Proving the ground-state spin of a star with 3 arms as a site energy varies

The four sites have one orbital each, and the three bonds are 1–2, 1–3 and 1–4. The Hamiltonian is H = −t Σ hᵢⱼ + U Σ nᵢ↑nᵢ↓, where hᵢⱼ = Σσ (c†ᵢσ cⱼσ + h.c.) hops along a bond. Here t = 1 and U = 6, so energies are in units of t.

Let H(λ) be this Hamiltonian with the energy of sites 2 and 3 lowered by λ. E(S) is the finite model's lowest energy with four electrons and total spin S. Which spin is lowest at each point of 4 ≤ λ ≤ 6?

Lower bounds are rounded down (after a tiny safety margin that can shift even round values), intervals where the spin is proved are rounded inwards, and those that contain a crossing outwards. Percentages come from the printed intervals.

Values on a grid prove nothing in between, but each E is a minimum of functions linear in λ, and so is concave. It therefore lies above the chord through any two lower bounds, between their points, and below the straight line ⟨H(λ)⟩ of any one trial state, whose slope is that state's occupation of the shifted sites, with a minus sign. The lower bounds below come from verified Cholesky factorizations (the numbers of multiplets are 20 for S = 0 and 15 for S = 1; 0.08 s in all), and the lines from the lowest state at each point, rounded upwards.

λ | E(0) ≥ | line above E(0) | E(1) ≥ | line above E(1) | other spins ≥
4 | −9.3432 | −0.2837 − 2.2648λ | −9.5650 | −0.6215 − 2.2358λ | −8.0001
5 | −11.6805 | 0.4056 − 2.4171λ | −11.8689 | 0.0299 − 2.3797λ | −10.0001
5.5 | −13.0487 | 3.2706 − 2.9671λ | −13.0801 | 0.4839 − 2.4661λ | −11.0001
5.56 | −13.2276 | 3.4307 − 2.996λ | −13.2284 | 0.5428 − 2.4768λ | −11.1201
6 | −14.5869 | 4.4502 − 3.1728λ | −14.3354 | 0.9928 − 2.5546λ | −12.0001

The lines above E(1) from λ = 4 and 5 meet at λ ≈ 4.52675, at a height of −10.7424. The nearest rival chord, under E(0), is at −10.5744 there and clears both ends too, so S = 1 on that whole interval. Between λ = 6 and 5.56, the chord under E(1) minus the line 4.4502 − 3.1728λ above E(0) goes from 0.2512 to −0.037832, which gives S = 0 from 6 down to 5.618. The points were chosen one at a time, each near the middle of a long stretch that was still open. Using every interval's chords and the lines from its two ends, they decide this much:

point added | proved | share of the range left open
4 and 6 | S = 1 on (4, 4.57); S = 0 on (5.69, 6) | 56%
5 | S = 1 on (4, 5.35); S = 0 on (5.65, 6) | 15%
5.5 | S = 1 on (4, 5.55); S = 0 on (5.57, 6) | 1.0%
5.56 | S = 1 on (4, 5.5609); S = 0 on (5.5628, 6) | 0.095%

The triplet and the singlet cross somewhere in 5.5609 ≤ λ ≤ 5.5628. At λ = 5.56 their lines' slopes are −2.4768 and −2.996, so raising λ favours the singlet.